Extending a lower bound as orbitals are added: 8 electrons in 6 orbitals of dihydroxycarbene with its O1–C–O3–H5 dihedral at 120°

Dihydroxycarbene (CH₂O₂, SMILES O[C]O, with its heavy atoms numbered from the left), turned about its C–O3 bond so that the dihedral O1–C–O3–H5 is 120° (from 0°). Bond lengths in Å: C–O3 1.29. We keep 8 electrons in 6 localized RHF/cc-pVDZ orbitals, and freeze the other 16. Filled in the mean field: 1 = σ(C–O3), 2 = sp(O3), 3 = p(O3), 4 = sp(C). Empty: 5 = p(C), 6 = σ*(C–O3).

Let a_p and b_p remove an up and a down electron from orbital p, and E_pq = a_p†a_q + b_p†b_q. Then H = Σ h_pq E_pq + ½ Σ (pq|rs) (E_pq E_rs − δ_qr E_ps) is defined by these rounded integrals, with h_pq = h_qp and (pq|rs) = (qp|rs) = (rs|pq). Any others are set to zero. That can drop small repulsion integrals, apart from their mean field, which we add to h. With that and the rounding, this H is only a model of the active space. Energies are in millihartree.
h11 = −5341, h22 = −4689, h33 = −4511, h44 = −3149, h55 = −3151, h66 = −3629, h12 = −266, h13 = 30, h14 = −98, h15 = −4, h16 = 500, h23 = 1, h24 = 55, h25 = 214, h26 = 99, h34 = 120, h35 = −169, h36 = 1, h45 = −9, h46 = −259, h56 = −23
(11|11) = 903, (11|22) = 609, (11|33) = 669, (11|44) = 427, (11|55) = 498, (11|66) = 735, (22|22) = 853, (22|33) = 688, (22|44) = 289, (22|55) = 365, (22|66) = 531, (33|33) = 745, (33|44) = 315, (33|55) = 378, (33|66) = 560, (44|44) = 651, (44|55) = 525, (44|66) = 487, (55|55) = 573, (55|66) = 530, (66|66) = 686
(12|12) = 38, (13|13) = 69, (14|14) = 12, (15|15) = 18, (16|16) = 170, (23|23) = 77, (25|25) = 33, (26|26) = 32, (35|35) = 19, (36|36) = 27, (45|45) = 72, (46|46) = 41, (56|56) = 37
(11|12) = 13, (11|16) = −100, (11|24) = −12, (11|25) = −26, (11|26) = −43, (11|34) = −18, (11|35) = 25, (11|46) = 60, (11|56) = 7, (22|12) = 42, (22|14) = −10, (22|15) = −6, (22|16) = −148, (22|23) = 13, (22|25) = −105, (22|26) = 15, (22|34) = −5, (22|35) = 59, (22|36) = 5, (22|45) = 5, (22|46) = 43, (22|56) = 12, (33|12) = 25, (33|14) = −9, (33|16) = −153, (33|23) = 10, (33|25) = −62, (33|34) = −9, (33|35) = 62, (33|46) = 48, (44|12) = −12, (44|13) = −17, (44|14) = 14, (44|16) = 84, (44|23) = −12, (44|24) = −8, (44|25) = 37, (44|26) = −35, (44|35) = −30, (44|36) = −9, (44|46) = −20, (55|14) = 11, (55|16) = 71, (55|23) = −11, (55|24) = −6, (55|25) = 30, (55|26) = −34, (55|35) = −26, (55|45) = 5, (55|56) = 6, (66|16) = −23, (66|24) = −9, (66|25) = −7, (66|26) = −38, (66|34) = −11, (66|35) = 7, (66|46) = 30, (66|56) = 5
(12|14) = −5, (12|16) = −22, (12|25) = −15, (12|26) = −17, (12|35) = 5, (12|45) = 12, (12|56) = 19, (13|14) = −10, (13|23) = 39, (13|25) = 8, (13|36) = −30, (13|45) = −10, (13|46) = −7, (13|56) = −16, (14|16) = 18, (14|23) = −5, (14|25) = 5, (14|35) = −5, (14|46) = 15, (15|26) = 8, (15|36) = −8, (15|45) = 18, (15|56) = 19, (16|23) = −6, (16|25) = 47, (16|26) = −14, (16|35) = −40, (16|46) = −16, (23|25) = 10, (23|35) = −5, (23|36) = −16, (23|56) = −5, (24|26) = 5, (24|45) = 11, (24|46) = −5, (25|26) = −7, (25|35) = −18, (25|45) = −5, (25|46) = −5, (25|56) = −8, (26|35) = 6, (26|45) = 5, (34|45) = −9, (34|46) = −7, (35|46) = 5, (45|56) = 24

We have numbered the empty orbitals roughly in order of falling occupation, from a preliminary diagonalization of the whole active space. We begin with orbitals 1 to 5, dropping every term of H that has another, and then bring back orbital 6. H, E₀, the operators and the sums over orbitals always refer to the orbitals kept so far.

E₀ is the lowest energy of this finite-basis H for 8 electrons with total spin 0. ⟨H⟩ is linear in the moments γ_pq = ⟨E_pq⟩ and Γ(pq|rs) = ⟨E_pq E_rs⟩ − δ_qr γ_ps, the spin-free one- and two-electron reduced density matrices (RDMs). As H is real, we can take the state to be real, with γ_pq = γ_qp and Γ(pq|rs) = Γ(rs|pq) = Γ(qp|sr). Minimizing ⟨H⟩ over all values of the moments that meet a chosen set of necessary conditions is a semidefinite program, and gives a lower bound (the variational 2-RDM method, or bootstrap).

Our operators are the excitations E_pq, the triplet excitations M_pq = √6 b_p†a_q, the singlet pairs S_pq = b_q a_p + b_p a_q, the triplet pairs T_pq = √6 a_q a_p, the hole pairs S† and T†, and c_p = √2 a_p and c†. The square roots only clear fractions. Averaging a state over all directions of its spin leaves γ and Γ unchanged, so we always do so, for trial states too. Then γ and Γ determine the averages of our operators' products. Normal ordering gives
⟨E_pq†E_rs⟩ = δ_pr γ_qs + Γ(qp|rs)
⟨S_pq†S_rs⟩ = Γ(pr|qs) + Γ(ps|qr)
⟨T_pq†T_rs⟩ = Γ(pr|qs) − Γ(ps|qr)
For holes, add 2δ_pq w_rs + 2δ_rs w_pq − δ_ps w_rq − δ_rq w_ps to each Γ(pq|rs), where w = δ − γ.

The N-representability conditions that we impose are:
- Sum rules, two for the number of electrons and one for the total spin: Σ γ_pp = 8, Σ_r Γ(pq|rr) = 7γ_pq and Σ_r Γ(pr|rq) = −2γ_pq.
- Box bounds: 0 ≤ γ_pp ≤ 2, 0 ≤ Γ(pp|qq) ≤ 4, and any other γ is within ±1 and Γ within ±2.
- ⟨A†A⟩ ≥ 0 for each single operator A above.
- The square O†O has ⟨O†O⟩ ≥ 0 for every real combination O of the operators in a chosen basis, so that their moment matrix ⟨A†B⟩ is positive semidefinite. It has a block for each type of operator, and the constant 1 counts as type E. Complete blocks give the P (S, T), Q (S†, T†) and G (E, M) conditions. With only two holes, as at the start, Q alone would already be exact.

This H is small enough to diagonalize, so we do that first. To make a trial state, we take the main kets of the exact lowest state, and optimize and round their amplitudes. This trial state, which we don't normalize, gives an upper bound. In its kets, pq creates the singlet pair a_p†b_q† + a_q†b_p†, and pp creates a_p†b_p†.
ψ = 1000|11 22 33 44⟩ − 112|11 22 33 55⟩ − 16|11 33 44 55⟩ + 14|11 22 34 55⟩ − 14|11 22 44 55⟩ − 11|11 23 44 55⟩ − 7|22 33 44 55⟩ − 3|11 24 33 55⟩ − 3|12 33 44 55⟩ + 3|14 22 33 55⟩
Its energy is U ≈ −20641.505, and its correlation energy, counted from its first ket, is 9.5. The orbitals hold 2.00, 2.00, 2.00, 1.97 and 0.03 electrons. By the gap we mean U minus the lower bound, and by a gain or loss a rise or fall of the lower bound. We also solve with complete blocks beforehand, and use that bound and E₀ to judge our progress and decide when to stop.

We start with an empty basis. The bound is then −25999.

At each step we look for single operators or small groups that would rule out the current minimizer, and shortlist them, mainly by cheap estimates that use ψ. We try each candidate by solving again, and keep the one that raises the bound most per operator. Those that we show or work through are picked afterwards: the winner, and a sample that favours large gains and violations. Choices are made before rounding, and ties or very near ties are broken arbitrarily. Gains, losses and computed bounds follow from the rounded gaps, so a very small gain or loss shows as zero. Moments, matrix entries, weights and other diagnostics are each rounded from unrounded values, so they can disagree in the last digits, or show as zero when small. Numbers are computed in floating point unless they are called proved. Proved bounds are rounded outwards, and the windows between them come from the printed numbers, as do percentages. By the minimizer we mean the optimal moments, taken near their analytic centre if they aren't unique.

Step 1. The gap is 5357. We try 22 candidates, and show 5.
The off-diagonal moments that lower the minimizer's energy most, relative to ψ, are γ12 = 0.86 (0.00 in ψ; coefficient −532 in ⟨H⟩, counting every term with this moment), Γ(22|25) = 2 (0.00 in ψ; coefficient −210 in ⟨H⟩) and Γ(25|33) = 2 (0.00 in ψ; coefficient −124 in ⟨H⟩).
Gains from some candidates: M11, M41 and M43 → 200; M22, M32, M35 and M55 → 579; S22, S25, S33 and S35 → 577; S12†, S22†, S25† and S33† → 785; S22† and S25† → 334.
A larger group can help where its members can't. So when progress is slow, we may also add many of a block's operators at once, and repeatedly drop those that the certificate needs least. Of the groups along the way that are small enough for one step (never over 14) and keep over 15% of the gain that the pruning starts with, we take the one that gains most per operator. Blocks that are hardly violated or lack fewer than four operators are left out. A dash means that the operators added gain too little to be worth pruning, or that pruning left no such group.
block | lowest eigenvalue if complete | missing operators | gain from all | group left by pruning | its gain | per operator
E | −19 | 26 | 5342 | E13, E22, E23, E25, E31, E32, E35, E44, E55 | 2596 | 288
M | −38 | 25 | 5352 | M12, M21, M22, M23, M25, M32, M33, M35 | 2348 | 294
S | −17 | 15 | 2619 | S22, S23, S25, S33, S35, S55 | 1371 | 229
S† | −19 | 15 | 4137 | S11†, S12†, S13†, S14†, S15†, S22†, S23†, S24†, S25†, S34†, S35†, S44†, S45†, S55† | 3439 | 246
T | −8.9 | 10 | 144 | – | – | –
T† | −8.0 | 10 | 187 | – | – | –
c | −0.51 | 5 | 26 | – | – | –
c† | −2.0 | 5 | 495 | c1†, c2†, c3†, c4† | 465 | 116
We keep M12, M21, M22, M23, M25, M32, M33 and M35.

In tables, O combines the new operators, and perhaps some already in the basis, so that its square has a negative average at the minimizer.

Steps 2 to 18, showing only what we keep:
step | gap | add | O | ⟨O†O⟩ | in ψ | gain
2 | 3009 | M15 | M12 + M15 | −15 | <0.1 | 322
3 | 2687 | M13 | M13 − M15 | −14 | <0.1 | 369
4 | 2318 | M14 | M13 + M14 | −17 | <0.1 | 263
5 | 2055 | M11 | M11 − M13 | −11 | <0.1 | 276
6 | 1779 | M44 | M25 − M44 | −12 | <0.1 | 284
7 | 1495 | M41 | M13 + M41 | −12 | 0.1 | 234
8 | 1261 | M31 | M13 − M31 | −11 | <0.1 | 255
9 | 1006 | M24 | M24 − 0.9 M33 | −9.2 | <0.01 | 188
10 | 818 | M34 | M34 + 0.9 M33 | −13 | <0.1 | 145
11 | 673 | M45 | M45 − 0.8 M24 + 0.8 M34 | −17 | 0.1 | 164
12 | 509 | M54 | M15 − M54 | −12 | 5.9 | 224
13 | 285.0 | M52 | M25 − 0.8 M52 | −7.2 | 3.6 | 141.9
14 | 143.1 | M51 | M15 − 0.7 M51 | −6.2 | 2.8 | 73.0
15 | 70.1 | M53 | M35 − 0.7 M53 | −5.8 | 2.8 | 43.7
16 | 26.37 | M42 | M45 − 0.9 M42 + 0.6 M32 − 0.2 M54 | −0.79 | 0.10 | 17.32
17 | 9.05 | M43 | M15 + 0.9 M43 | −0.36 | 0.061 | 4.06
18 | 4.99 | S44†, S55† | S44† + 0.1 S55† | −0.039 | 0.0006 | 2.72

With 26 operators added, the gap is 2.269. We stop here to keep the program small. We try removing each operator in turn, but drop none.

The sum-of-squares certificate for the conditions that we chose, rounded to rational numbers and verified in exact arithmetic, proves E₀ ≥ −20643.775.

With the trial state, we have proved −20643.775 ≤ E₀ ≤ −20641.505, a window of 2.270, or 24% of ψ's correlation energy. Our earlier diagonalization gave E₀ ≈ −20641.523, so the lower bound is off by 2.252 and the upper by 0.018.

Now bring back orbital 6, σ*(C–O3). That can lower E₀, so the last lower bound need not hold.

As before, we first diagonalize H, solve with complete blocks, and make a trial state:
ψ = 500|11 22 33 44⟩ − 55|11 22 33 55⟩ − 31|22 33 44 66⟩ − 11|11 22 33 66⟩ − 9|11 22 35 44⟩ − 8|11 33 44 55⟩ + 8|16 22 35 44⟩ − 8|16 25 33 44⟩ − 7|11 22 44 55⟩ − 7|11 33 44 66⟩ − 7|12 33 44 66⟩ + 6|11 22 34 55⟩ − 6|11 22 44 66⟩ − 6|11 23 44 55⟩ + 6|11 25 33 44⟩ − 6|14 22 33 66⟩ + 4|22 33 55 66⟩ + 3|11 22 33 46⟩ − 3|11 22 35 46⟩ + 3|11 25 33 46⟩ − 3|11 26 35 44⟩ + 3|11 33 44 56⟩ + 3|12 33 44 56⟩ − 3|13 22 44 56⟩ − 3|22 33 44 55⟩ + 2|16 22 33 44⟩ + |16 23 44 55⟩ + |16 33 44 55⟩ + |22 33 44 56⟩ + |25 33 44 66⟩
Its energy is U ≈ −20661.042, and its correlation energy, counted from its first ket, is 29. The orbitals hold 1.99, 2.00, 2.00, 1.97, 0.03 and 0.01 electrons.

With the basis that we have, the bound is −28164.

The dual solution is a certificate: it writes ⟨H⟩ as the bound plus nonnegative terms, such as weighted squares. A term's slack is its value in ψ, so the slacks add up to the gap and show where the bound, or ψ, falls short. In a tight certificate, an operator's square can therefore have a large weight only if the operator nearly annihilates ψ. A certificate's split into squares isn't unique, so squares that we quote in different places can come from different splits.

No operator in the basis acts on the new orbital yet. So for as long as box bounds account for over 30% of the gap, we try whole classes of operators that do, and keep the class that gains most per operator if it closes at least a fifth of the gap. The gap is 7503.
Terms with most slack, taking at most one from each block: 311(2 + Γ(16|44)) has 625; 285(2 + Γ(16|55)) has 569.
Off the diagonal, the energy is lowered most by Γ(16|33) = 2 (0.01 in ψ; coefficient −306 in ⟨H⟩), Γ(16|22) = 2 (0.01 in ψ; coefficient −296 in ⟨H⟩) and Γ(11|16) = 2 (0.01 in ψ; coefficient −200 in ⟨H⟩).
add | gain
E16, E26, E36, E46, E56 | 534
E16, E26, E36, E46, E56, E61, E62, E63, E64, E65, E66 | 1552
E61, E62, E63, E64, E65 | 178
M16, M26, M36, M46, M56 | 5740
M16, M26, M36, M46, M56, M61, M62, M63, M64, M65, M66 | 7141
M61, M62, M63, M64, M65 | 4248
S16, S26, S36, S46, S56, S66 | 949
S16†, S26†, S36†, S46†, S56†, S66† | 1535
T16, T26, T36, T46, T56 | 240
T16†, T26†, T36†, T46†, T56† | 217
We keep M16, M26, M36, M46 and M56.

The gap is 1763.
Off the diagonal, the energy is lowered most by γ46 = 0.95 (0.01 in ψ; coefficient −518 in ⟨H⟩), γ16 = −0.39 (0.00 in ψ; coefficient 1000 in ⟨H⟩), Γ(16|44) = −2 (0.01 in ψ; coefficient 168 in ⟨H⟩) and Γ(16|33) = 1.06 (0.01 in ψ; coefficient −306 in ⟨H⟩).
add | gain
E16, E26, E36, E46, E56 | 216
E16, E26, E36, E46, E56, E61, E62, E63, E64, E65, E66 | 929
E61, E62, E63, E64, E65 | 247
M61, M62, M63, M64, M65 | 1001
M61, M62, M63, M64, M65, M66 | 1401
S16, S26, S36, S46, S56, S66 | 62
S16†, S26†, S36†, S46†, S56†, S66† | 523
T16, T26, T36, T46, T56 | 13
T16†, T26†, T36†, T46†, T56† | 290
We keep M61, M62, M63, M64, M65 and M66.

Steps 1 to 11, showing only what we keep:
step | gap | add | O | ⟨O†O⟩ | in ψ | gain
1 | 362 | E16, E33, E44 | E16 + 0.9 E44 − 0.8 E33 | −4.0 | 0.09 | 162
2 | 199.8 | E55 | E16 + 0.6 E55 − 0.3 E33 | −0.31 | 0.36 | 58.3
3 | 141.5 | E52 | E16 + 0.8 E52 + 0.7 E44 − 0.6 E33 | −1.1 | 1.2 | 46.7
4 | 94.8 | 1 | E16 + 0.7 E44 + 0.7 E55 − 1.5 | −0.23 | 0.023 | 22.4
5 | 72.4 | E53 | E16 − 0.3 E53 | −0.057 | 0.15 | 14.3
6 | 58.1 | E61 | E16 + 0.2 E61 + 0.1 E52 − 0.1 E53 | −0.029 | 0.055 | 14.9
7 | 43.2 | E25 | E25 − 0.7 E33 + 0.6 E44 | −0.079 | 0.060 | 7.3
8 | 35.9 | E35 | E33 + E35 − 0.9 E44 − 0.8 E25 − 0.5 E55 | −0.11 | 0.052 | 6.2
9 | 29.70 | E46 | E46 − 0.7 E25 − 0.4 E55 − 0.2 E52 | −0.051 | 0.079 | 4.64
10 | 25.06 | S66† | S44† + 0.1 S55† + 0.1 S66† | −0.058 | 0.025 | 4.63
11 | 20.43 | S11† | S11† + 0.7 S44† + 0.1 S55† + 0.1 S66† | −0.10 | 0.003 | 2.39

If a square averages to −v at the minimizer, forcing it up to zero should raise the bound by about kv²/2, where k is its stiffness. A new operator often gains more than that, since it allows other squares too. One extra solve gives the stiffness of every square: 1/k = gᵀ(∇²Φ)⁻¹g, where g is the gradient of that average with respect to the independent moments, and Φ = −μ Σ log det is the interior-point solver's barrier, summed over the blocks and scalar inequalities, at the central path's point with μ = gap/200.

Step 12. The gap is 18.04. We try 30 candidates, and show 10.
Slack in each block or other part of the certificate, leaving out any that rounds to zero: single operators 0.3, E 3.3, M 13.0, S† 1.4.
Off the diagonal, the energy is lowered most by Γ(16|16) = −0.17 (−0.12 in ψ; coefficient 170 in ⟨H⟩), Γ(22|35) = −0.13 (−0.07 in ψ; coefficient 118 in ⟨H⟩), Γ(11|46) = −0.02 (0.02 in ψ; coefficient 120 in ⟨H⟩) and Γ(25|33) = 0.08 (0.04 in ψ; coefficient −124 in ⟨H⟩).
add | lowest eigenvector of the enlarged matrix | eigenvalue −v | eigenvector's square in ψ | k | kv²/2 | gain
E14 | 0.7 E14 + 0.4 E44 + 0.3 E55 − 0.3 E33 + … | −0.021 | 0.0075 | 2000 | 0.44 | 1.83
E14, E34, E66 | 0.7 E14 + 0.4 E55 − 0.3 E66 + 0.3 E34 + … | −0.035 | 0.0076 | 1400 | 0.86 | 2.34
E22 | 0.5 E44 − 0.4 E22 − 0.4 E35 + 0.4 E25 + … | −0.0030 | 0.0090 | 13000 | 0.06 | 0.18
E26 | 0.7 E26 − 0.4 E25 + 0.3 E35 + 0.3 E33 + … | −0.026 | 0.010 | 1200 | 0.41 | 0.85
S14† | 0.8 S14† + 0.6 S44† + 0.1 S55† − 0.09 S11† + … | −0.040 | 0.013 | 2200 | 1.8 | 2.60
S16† | 0.8 S44† + 0.6 S16† + 0.1 S55† + 0.07 S11† + … | −0.0052 | 0.0085 | 2200 | 0.03 | 0.07
S22†, S33† | 0.6 S33† + 0.5 S22† + 0.5 S44† + 0.3 S11† + … | −0.10 | 0.017 | 470 | 2.4 | 2.91
S33† | 0.7 S33† + 0.5 S44† + 0.4 S11† + 0.1 S55† + … | −0.063 | 0.013 | 620 | 1.2 | 1.43
S36† | 0.8 S44† − 0.5 S36† − 0.1 S11† + 0.1 S55† + … | −0.0063 | 0.0063 | 2600 | 0.05 | 0.17
T15†, T45† | 0.8 T45† + 0.6 T15† | −0.064 | 0.0080 | 430 | 0.88 | 1.94
We keep S14†, which puts a singlet pair into σ(C–O3) and sp(C). Since S14† puts an electron into the nearly full σ(C–O3), it nearly annihilates ψ, and its square averages to only 0.0007 there. The new certificate has S14† in the square of S44† + 0.79 S14† − 0.42 S11† + 0.12 S55†, with weight 81, and its cross terms with S14† supply 32 of the coefficient 36 of Γ(15|45) in ⟨H⟩.

Step 13. The gap is 15.44. We try 30 candidates, and show 7.
Terms with most slack: the square of E16 + 0.66 E44 + 0.61 E55 − 1.25 + … with weight 290 has 2.9; the square of M36 + 0.94 M56 + 0.85 M25 − 0.58 M26 + … with weight 29 has 2.2.
(a) The minimizer has Γ(33|33) = 1.968 (1.993 in ψ), Γ(22|22) = 1.971 (1.993 in ψ), Γ(23|23) = −0.009 (0.001 in ψ; coefficient 77 in ⟨H⟩), γ22 = 1.985, γ33 = 1.984, γ55 = 0.07, Γ(25|25) = −0.09, Γ(35|35) = −0.08 and Γ(55|55) = 0.06. For O = S22† + S33† + 0.1 S55†,
⟨O†O⟩ = [4 − 4γ22 + 2Γ(22|22)] + [4 − 4γ33 + 2Γ(33|33)] + 0.01[4 − 4γ55 + 2Γ(55|55)] + 4Γ(23|23) + 0.4Γ(25|25) + 0.4Γ(35|35) = 0.002 + 0.000 + 0.038 − 0.036 − 0.036 − 0.032 = −0.064, against 0.022 in ψ.
Adding S22† and S33† would give the enlarged matrix the lowest eigenvalue −0.088, whose eigenvector's square has stiffness 440, which suggests a gain of 1.7. They gain 2.87, and separately they gain 1.51 and 1.38.
(b) The minimizer has Γ(22|22) = 1.971 (1.993 in ψ) and Γ(44|44) = 1.940 (1.973 in ψ). For A = S22†, B = S44†, C = S55† and D = S66†,
⟨A†A⟩ = 4 − 4γ22 + 2Γ(22|22) = 0
⟨A†B⟩ = 2Γ(24|24) = −0.004, ⟨B†B⟩ = 4 − 4γ44 + 2Γ(44|44) = 0.073
⟨A†C⟩ = 2Γ(25|25) = −0.18, ⟨B†C⟩ = 2Γ(45|45) = −0.47, ⟨C†C⟩ = 4 − 4γ55 + 2Γ(55|55) = 3.83
⟨A†D⟩ = 2Γ(26|26) = −0.15, ⟨B†D⟩ = 2Γ(46|46) = −0.24, ⟨C†D⟩ = 2Γ(56|56) = −0.02, ⟨D†D⟩ = 4 − 4γ66 + 2Γ(66|66) = 3.93
So O = A + 0.8B + 0.1C + 0.1D has ⟨O†O⟩ = −0.062, against 0.020 in ψ.
Adding S22† would give eigenvalue −0.048 and stiffness 810, so we expect 0.93. It gains 1.51.
Gains from other candidates: E62 → 0.91; E64 → 1.41; S33† → 1.38; T15† and T45† → 0.98; T16†, T25† and T35† → 1.04.
We keep S22†, which puts a singlet pair into sp(O3). Since S22† puts an electron into the nearly full sp(O3), it nearly annihilates ψ, and its square averages to only 0.0021 there. The new certificate has S22† in the square of S11† + 0.95 S44† + 0.81 S22† + 0.16 S55† + …, with weight 33, and its cross terms with S22† supply 17 of the coefficient 33 of Γ(25|25) in ⟨H⟩.

Step 14. The gap is 13.93. We try 30 candidates, and show 9.
(a) The minimizer has Γ(26|62) = −0.026 (−0.013 in ψ; coefficient 32 in ⟨H⟩) and Γ(26|35) = −0.12 (−0.02 in ψ; coefficient 12 in ⟨H⟩). For A = E26 and B = E53,
⟨A†A⟩ = γ66 + Γ(26|62) = 0.0030
⟨A†B⟩ = Γ(26|35) = −0.123, ⟨B†B⟩ = γ33 + Γ(35|53) = 1.94
So O = A + 0.06B has ⟨O†O⟩ = −0.0048, against 0.0057 in ψ.
Adding E26 would give eigenvalue −0.026 and stiffness 1300, so we expect 0.44. It gains 0.97.
(b) The minimizer has γ55 = 0.07 (0.03 in ψ). For A = T45† and B = T15†,
⟨A†A⟩ = 6 − 3γ44 − 3γ55 + Γ(44|55) − Γ(45|54) = 0
⟨A†B⟩ = −3γ14 + Γ(14|55) − Γ(15|54) = −0.051, ⟨B†B⟩ = 6 − 3γ11 − 3γ55 + Γ(11|55) − Γ(15|51) = 0.03
So O = A + 0.7B has ⟨O†O⟩ = −0.057, against 0.0089 in ψ.
Adding T15† and T45† would give eigenvalue −0.037 and stiffness 620, so we expect 0.42. They gain 1.02.
(c) The minimizer has Γ(44|44) = 1.944 (1.973 in ψ) and Γ(33|33) = 1.971 (1.993 in ψ). For A = S33†, B = S44†, C = S55† and D = S66†,
⟨A†A⟩ = 4 − 4γ33 + 2Γ(33|33) = 0.004
⟨A†B⟩ = 2Γ(34|34) = −0.008, ⟨B†B⟩ = 4 − 4γ44 + 2Γ(44|44) = 0.072
⟨A†C⟩ = 2Γ(35|35) = −0.15, ⟨B†C⟩ = 2Γ(45|45) = −0.47, ⟨C†C⟩ = 4 − 4γ55 + 2Γ(55|55) = 3.84
⟨A†D⟩ = 2Γ(36|36) = −0.14, ⟨B†D⟩ = 2Γ(46|46) = −0.23, ⟨C†D⟩ = 2Γ(56|56) = −0.02, ⟨D†D⟩ = 4 − 4γ66 + 2Γ(66|66) = 3.94
So O = A + 0.9B + 0.1C + 0.1D has ⟨O†O⟩ = −0.059, against 0.020 in ψ.
Adding S33† would give eigenvalue −0.056 and stiffness 590, so we expect 0.93. It gains 1.36.
Gains from other candidates: E22 → 0.06; E41 → 0.24; E42 → 0.18; E63 → 0.10; E64 → 1.32; S35† → 0.21.
We keep S33†, which puts a singlet pair into p(O3).

Step 15. The gap is 12.57. We try 31 candidates, and show 6.
Off the diagonal, the energy is lowered most by Γ(22|35) = −0.12 (−0.07 in ψ; coefficient 118 in ⟨H⟩), Γ(16|16) = −0.155 (−0.123 in ψ; coefficient 170 in ⟨H⟩), Γ(25|33) = 0.09 (0.04 in ψ; coefficient −124 in ⟨H⟩) and Γ(11|46) = −0.02 (0.02 in ψ; coefficient 120 in ⟨H⟩).
add | eigenvector | −v | in ψ | k | kv²/2 | gain
E26 | 0.8 E26 − 0.5 E25 + 0.2 E33 − 0.2 E44 + … | −0.023 | 0.0086 | 1600 | 0.42 | 0.77
E64 | 0.6 E46 − 0.6 E25 − 0.4 E16 + 0.08 E64 + … | −0.011 | 0.012 | 5500 | 0.33 | 1.48
S13† | 0.7 S44† + 0.7 S13† + 0.2 S11† + 0.09 S55† + … | −0.012 | 0.0056 | 1400 | 0.10 | 0.18
S23† | 0.7 S23† − 0.7 S44† − 0.1 S55† − 0.1 S11† + … | −0.021 | 0.0047 | 1400 | 0.31 | 0.69
S24† | 0.6 S24† − 0.5 S44† − 0.4 S11† − 0.3 S22† + … | −0.0076 | 0.0058 | 3300 | 0.10 | 0.21
T15†, T45† | 0.8 T45† + 0.6 T15† | −0.033 | 0.0060 | 720 | 0.39 | 0.98
We keep E64, which moves an electron from sp(C) to σ*(C–O3).

Step 16. The gap is 11.09. We try 30 candidates.
Slack by part: single operators 0.4, E 2.0, M 7.8, S† 0.9.
Terms with most slack: the square of M56 − 0.53 M26 + 0.51 M36 − 0.41 M24 + … with weight 43 has 1.9; the square of E16 + 0.54 E44 + 0.5 E55 − 1.02 + … with weight 362 has 1.8.
As a check, we then solve for each operator not yet in block E, with these gains: E11 → 0.02; E12 → 0.09; E13 → 0.07; E14 → 0.19; E15 → 0.23; E21 → 0.00; E22 → 0.04; E23 → 0.04; E24 → 0.30; E26 → 0.89; E31 → 0.07; E32 → 0.01; E34 → 0.02; E36 → 0.35; E41 → 0.11; E42 → 0.12; E43 → 0.04; E45 → 0.06; E51 → 0.03; E54 → 0.02; E56 → 0.13; E62 → 0.91; E63 → 0.11; E65 → 0.04; E66 → 0.00.
And for each not yet in block S†: S12† → 0.24; S13† → 0.18; S15† → 0.04; S16† → 0.08; S23† → 0.74; S24† → 0.14; S25† → 0.12; S26† → 0.04; S34† → 0.14; S35† → 0.19; S36† → 0.01; S45† → 0.07; S46† → 0.02; S56† → 0.09.
The best of these is also the best of our candidates. We keep E62, which moves an electron from sp(O3) to σ*(C–O3).

Step 17. The gap is 10.18. We try 30 candidates, and show 8.
add | eigenvector | −v | in ψ | k | kv²/2 | gain
E13 | 0.6 E25 + 0.3 E13 − 0.2 E16 + 0.7 + … | −0.0011 | 0.0016 | 13000 | 0.01 | 0.07
E26 | 0.8 E26 − 0.5 E25 + 0.2 E33 + 0.2 E35 + … | −0.019 | 0.0047 | 2000 | 0.36 | 0.64
S23† | 0.7 S23† − 0.7 S44† − 0.1 S55† − 0.08 S11† + … | −0.023 | 0.0035 | 1400 | 0.37 | 0.73
S24† | 0.6 S24† − 0.5 S11† − 0.4 S44† − 0.4 S22† + … | −0.0061 | 0.0042 | 4000 | 0.07 | 0.16
S35† | 0.6 S44† − 0.6 S35† − 0.4 S14† − 0.3 S33† + … | −0.0085 | 0.0021 | 2500 | 0.09 | 0.17
T13†, T23† | 0.8 T23† − 0.7 T13† | −0.016 | 0.0013 | 1500 | 0.19 | 0.41
T15†, T45† | 0.8 T45† + 0.5 T15† | −0.023 | 0.0054 | 810 | 0.21 | 0.58
T25†, T45† | 0.7 T25† − 0.7 T45† | −0.022 | 0.0022 | 740 | 0.18 | 0.35
We keep S23†, which puts a singlet pair into sp(O3) and p(O3).

Step 18. The gap is 9.45. We try 30 candidates, and show 10.
(a) The minimizer has Γ(12|33) = 0.025 (0.005 in ψ; coefficient 50 in ⟨H⟩) and Γ(22|33) = 3.960 (3.985 in ψ). For A = T23† and B = T13†,
⟨A†A⟩ = 6 − 3γ22 − 3γ33 + Γ(22|33) − Γ(23|32) = 0
⟨A†B⟩ = −3γ12 + Γ(12|33) − Γ(13|32) = 0.017, ⟨B†B⟩ = 6 − 3γ11 − 3γ33 + Γ(11|33) − Γ(13|31) = 0.006
So O = A − 0.8B has ⟨O†O⟩ = −0.023, against 0.0021 in ψ.
Adding T13† and T23† would give eigenvalue −0.014 and stiffness 1700, so we expect 0.17. They gain 0.32.
(b) The minimizer has Γ(25|62) = 0.015 (0.000 in ψ; coefficient −14 in ⟨H⟩) and Γ(26|62) = −0.022 (−0.013 in ψ; coefficient 32 in ⟨H⟩). For A = E26, B = E25 and C = E53,
⟨A†A⟩ = γ66 + Γ(26|62) = 0
⟨A†B⟩ = γ56 + Γ(25|62) = 0.007, ⟨B†B⟩ = γ55 + Γ(25|52) = 0.014
⟨A†C⟩ = Γ(26|35) = −0.09, ⟨B†C⟩ = Γ(25|35) = 0.03, ⟨C†C⟩ = γ33 + Γ(35|53) = 1.95
So O = A − 0.4B + 0.05C has ⟨O†O⟩ = −0.0087, against 0.0051 in ψ.
Adding E26 would give eigenvalue −0.017 and stiffness 2200, so we expect 0.32. It gains 0.62.
(c) The minimizer has Γ(36|63) = −0.021 (−0.014 in ψ; coefficient 27 in ⟨H⟩) and Γ(25|36) = 0.07 (0.01 in ψ; coefficient 0 in ⟨H⟩). For A = E36, B = E16 and C = E52,
⟨A†A⟩ = γ66 + Γ(36|63) = 0.0016
⟨A†B⟩ = Γ(16|63) = 0.0065, ⟨B†B⟩ = γ66 + Γ(16|61) = 0.022
⟨A†C⟩ = Γ(25|36) = 0.070, ⟨B†C⟩ = Γ(16|25) = −0.10, ⟨C†C⟩ = γ22 + Γ(25|52) = 1.95
So O = A − 0.4B − 0.06C has ⟨O†O⟩ = −0.0063, against 0.0054 in ψ.
Adding E36 would give eigenvalue −0.011 and stiffness 1900, so we expect 0.11. It gains 0.25.
Gains from other candidates: E15 → 0.14; E21, E31 and E56 → 0.43; E24 → 0.22; E41 → 0.07; S12† → 0.42; S26† → 0.06; S35† → 0.18.
We keep E26, which moves an electron from σ*(C–O3) to sp(O3). The new certificate has E26 in the square of E26 − 0.73 E25 + 0.57 E33 − 0.54 + …, with weight 31.

Step 19. The gap is 8.83. We try 31 candidates, and show 6.
Off the diagonal, the energy is lowered most by Γ(16|16) = −0.151 (−0.123 in ψ; coefficient 170 in ⟨H⟩), γ46 = 0.019 (0.012 in ψ; coefficient −518 in ⟨H⟩) and Γ(25|33) = 0.069 (0.044 in ψ; coefficient −124 in ⟨H⟩).
Gains from some candidates: E21 and E56 → 0.42; E42 → 0.13; E56 → 0.22; S15† and S45† → 0.59; S24† → 0.22; T16†, T25† and T35† → 0.42.
We again try pruning whole blocks.
block | lowest eigenvalue if complete | missing operators | gain from all | group left by pruning | its gain | per operator
E | −0.035 | 23 | 4.06 | E21, E31, E45, E54, E56 | 1.64 | 0.33
S | −0.042 | 21 | 1.14 | S11, S16, S22, S33, S44, S55, S66 | 0.73 | 0.10
S† | −0.020 | 13 | 3.26 | S12†, S13†, S15†, S26†, S45†, S56† | 2.16 | 0.36
T | −0.0089 | 15 | 0.09 | – | – | –
T† | −0.036 | 15 | 3.51 | T15†, T16†, T25†, T26†, T45† | 1.79 | 0.36
We keep S12†, S13†, S15†, S26†, S45† and S56†.

With 37 operators added, the gap is 6.67. We stop here to keep the program small. We try removing each operator in turn, but drop none.

The sum-of-squares certificate for the conditions that we chose, rounded to rational numbers and verified in exact arithmetic, proves E₀ ≥ −20667.72. These are some of its main squares:
weight | operator | slack
518 | E16 + 0.33 E44 + 0.32 E55 − 0.67 + … | 0.7
148 | S11† + 0.16 S33† − 0.13 S23† + 0.11 S22† + … | 0.2
123 | S44† + 0.46 S14† − 0.13 S23† + 0.12 S55† + … | 0.4
66 | M16 − 0.33 M66 + 0.31 M33 + 0.27 M35 + … | 0.2
34 | E44 + 0.96 E55 + 0.93 E25 − 2.09 + … | 0.4
The sum E44 + E55 counts the electrons in sp(C) and p(C) together, and that number fluctuates much less than its parts: its variance is 0.010 in ψ, against 0.050 for E44 alone.
To see why S44† and S55† go together, note that S44†|11 22 33 55⟩ = S55†|11 22 33 44⟩. These kets have amplitudes −55 and 500 in ψ, so they cancel in S44† + 0.11 S55†. Its square averages to 0.0020 in ψ, against 0.049 for S44† alone.
The sum E44 + E55 counts the electrons in sp(C) and p(C) together, and that number fluctuates much less than its parts: its variance is 0.010 in ψ, against 0.055 for E55 alone.

With the trial state, we have proved −20667.72 ≤ E₀ ≤ −20661.04, a window of 6.68, or 23% of ψ's correlation energy. Our earlier diagonalization gave E₀ ≈ −20661.54, so the lower bound is off by 6.18 and the upper by 0.50.

Here is a summary, with the gaps that complete blocks would leave, alone and with the T1 and T2 conditions (⟨O†O + OO†⟩ ≥ 0 for every cubic O):
orbitals | operators kept | gap | with P, Q and G | with T1 and T2 too
5 | 26 | 2.269 | 0.018 | 0.018
6 | 63 | 6.67 | 1.707 | 0.510